The 5pπ level of ClC²²⁺ at R = 0.8 bohr

An electron in ℝ³ has H = −½Δ − 17/r_A − 6/r_B in atomic units, with A and B fixed 0.8 apart. In ξ = (r_A+r_B)/0.8 and η = (r_B−r_A)/0.8, 5pπ has axial angular momentum m = 1, 3 nodes in ξ and no node in η. We enclose the 5pπ eigenvalue E.

Bounds are rounded outwards (lower ones down, upper ones up). Gaps and percentages come from the printed numbers, unless stated otherwise.

At R = 0 the level is the 5p state of charge 23, at −529/50. At large R, 5pπ becomes A's n = 5 parabolic state with n₁ = 3, n₂ = 0, at −289/50.

With E = −(25/8)p², 2r_Ar_B(H−E) splits into
X = −∂(ξ²−1)∂ + 1/(ξ²−1) + p²(ξ²−1) − 18.4ξ on ξ > 1 and Y = −∂(1−η²)∂ + 1/(1−η²) + p²(1−η²) − 8.8η on |η| < 1.
Let α be X's fourth eigenvalue, and β Y's lowest. Both grow with p, and they cancel at the p of 5pπ. So any p and λ with α ≥ λ ≥ −β prove E ≥ −(25/8)p², and the reverse inequalities prove the reverse.

For a lower bound take p = 1.67 and λ = −0.6, and put ν = 18.4/2p = 920/167 and x = 3.34(ξ−1). Expand in Laguerre functions, f = √x e^(−x/2) Σ cₖLₖ⁽¹⁾(x), whose squared norms go as the binomials C(k+1,1). X is the diagonal 6.68(k+1) − ν(ν−1) − 18.4, plus D†D with D = x d/dx + x/2 − 753/167, minus 1.67/(x+6.68). D†D is a sum of squares that link neighbouring k. The last term is −1/4 plus more squares, since f²x/(x+6.68) is the minimum of (f−d)² + xd²/6.68 over a second series d with coefficients dₖ. Dropping the squares that reach k ≥ 6 can only lower X + 0.6. It leaves a diagonal tail ≥ 3.87 and this form, exact in the proof and rounded here:
−36.21c₀² − 59.06c₁² − 68.55c₂² − 64.68c₃² − 47.45c₄² − 16.86c₅² + (4.009c₀ + 2c₁)² + 2(3.009c₁ + 3c₂)² + 3(2.009c₂ + 4c₃)² + 4(1.009c₃ + 5c₄)² + 5(0.008982c₄ + 6c₅)² + 0.25(c₀ − d₀)² + 0.5(c₁ − d₁)² + 0.75(c₂ − d₂)² + (c₃ − d₃)² + 1.25(c₄ − d₄)² + 1.5(c₅ − d₅)² + 0.07485(d₀ − d₁)² + 0.2246(d₁ − d₂)² + 0.4491(d₂ − d₃)² + 0.7485(d₃ − d₄)² + 1.123(d₄ − d₅)².
Gaussian elimination, here and below on the exact form, gives the pivots 0.325 (d₀), −20.1 (c₀), 0.782 (d₁), −33.6 (c₁), 1.36 (d₂), −28.5 (c₂), 2.05 (d₃), 8.05 (c₃), 2.82 (d₄), 3.19 (c₄), 2.18 (d₅), 164 (c₅). Each negative one counts an eigenvalue under λ, and with 3 negative pivots, α ≥ −0.6.

On series Σ (2l+1)uₗPₗ⁽¹⁾(η) of associated Legendre functions, Y − 0.6 has the form Σ C(l+1,2)[(2l+1)(l²+l−9.4)uₗ² + 8.8(l+2)(uₗ−uₗ₊₁)² + 2.7889(l+2)(l+3)(uₗ−uₗ₊₂)²/(2l+3)]. Dropping the squares that reach l ≥ 5 leaves a tail ≥ 20.6 and this symmetric 4×4 band matrix:
l | diagonal | to l+1 | to l+2 | pivot
1 | 10.89 | −26.4 | −6.693 | 10.9
2 | 104.9 | −105.6 | −23.90 | 40.9
3 | 485.5 | −264 | – | 119
4 | 1242 | – | – | 282
With no negative pivot, β ≥ 0.6 and E ≥ −(25/8)(1.67)² ≥ −8.72.

For an upper bound keep every square, but set the coefficients with k ≥ 6 or l ≥ 5 to zero, which can only raise α and β. At p = 1.66, λ = −0.85 and ν = 460/83, X + 0.85 gives
−36.33c₀² − 59.39c₁² − 69.16c₂² − 65.65c₃² − 48.87c₄² − 18.80c₅² + (4.042c₀ + 2c₁)² + 2(3.042c₁ + 3c₂)² + 3(2.042c₂ + 4c₃)² + 4(1.042c₃ + 5c₄)² + 5(0.04217c₄ + 6c₅)² + 6(−0.9578c₅)² + 0.25(c₀ − d₀)² + 0.5(c₁ − d₁)² + 0.75(c₂ − d₂)² + (c₃ − d₃)² + 1.25(c₄ − d₄)² + 1.5(c₅ − d₅)² + 0.07530(d₀ − d₁)² + 0.2259(d₁ − d₂)² + 0.4518(d₂ − d₃)² + 0.7530(d₃ − d₄)² + 1.130(d₄ − d₅)² + 1.581d₅²,
with pivots 0.325 (d₀), −19.9 (c₀), 0.784 (d₁), −33.4 (c₁), 1.36 (d₂), −28.4 (c₂), 2.06 (d₃), 8.06 (c₃), 2.83 (d₄), −1.53 (c₄), 3.76 (d₅), 169 (c₅), so α < −0.85. Y − 0.85 gives Σ C(l+1,2)[(2l+1)(l²+l−9.65)uₗ² + 8.8(l+2)(uₗ−uₗ₊₁)² + 2.7556(l+2)(l+3)(uₗ−uₗ₊₂)²/(2l+3)], which is about −66 at (u₁, u₂, u₃, u₄) = (38, 14, 4, 1). So β < 0.85 and E < −8.61.

Keeping N Laguerre and L Legendre terms, and tuning p, gives these bounds on E. The spreads are the distances between the two bounds on α, and on β, at the true p.
N | L | α spread | β spread | lower | upper | gap/(−E) | time
0 | 0 | – | – | −16.9 | none | – | 6 ms
5 | 2 | 3 | 5 | −10.2 | −8.4 | 21% | 8 ms
6 | 4 | 8×10⁻⁶ | 0.2 | −8.678 | −8.629 | 0.57% | 8 ms
6 | 6 | 8×10⁻⁶ | 0.0004 | −8.63218 | −8.63206 | 0.0014% | 8 ms
6 | 8 | 8×10⁻⁶ | 2×10⁻⁷ | −8.6320662 | −8.6320637 | 2.9×10⁻⁵% | 9 ms
8 | 8 | 1×10⁻⁷ | 2×10⁻⁷ | −8.632065181 | −8.632065093 | 1.0×10⁻⁶% | 8 ms
The first row, with no squares, solves 16p + 9.2/p − 84.64/p² = 25.45. With long cuts but one whole group of squares omitted, the bound is −13.1 without D†D (52% too low), −10.3 without 8.8(1−η) (19% too low), −9.15 without p²(1−η²) (6.0% too low) and −8.658 without the differences of the dₖ (0.30% too low).

Uncertified, the eigenfunctions of X and Y for 5pπ have ⟨ξ⟩ = 2.818, ⟨ξ²⟩ = 11.48, ⟨η⟩ = 0.578 and ⟨η²⟩ = 0.412. So ⟨1/r_A⟩ = (5/2)(2.818 + 0.578)/(11.48 − 0.412) = 0.767, ⟨1/r_B⟩ = (5/2)(2.818 − 0.578)/(11.48 − 0.412) = 0.506. Their unrounded values give ⟨−½Δ⟩ = 7.45 and, by the virial theorem, dE/dR = 1.5.

Changing B's charge at R = 0.8, cuts that reach a gap of 0.01% before rounding give:
Z_B | p | N | L | E
0 | 1.4 | 6 | 6 | [−5.7803, −5.7798]
1.5 | 1.4 | 6 | 6 | [−6.4591, −6.4587]
3 | 1.5 | 6 | 6 | [−7.1606, −7.1603]
4.5 | 1.6 | 6 | 6 | [−7.8849, −7.8846]
6 | 1.7 | 6 | 6 | [−8.6322, −8.6320]
7.5 | 1.7 | 6 | 6 | [−9.4036, −9.4033]
9 | 1.8 | 6 | 6 | [−10.201, −10.200]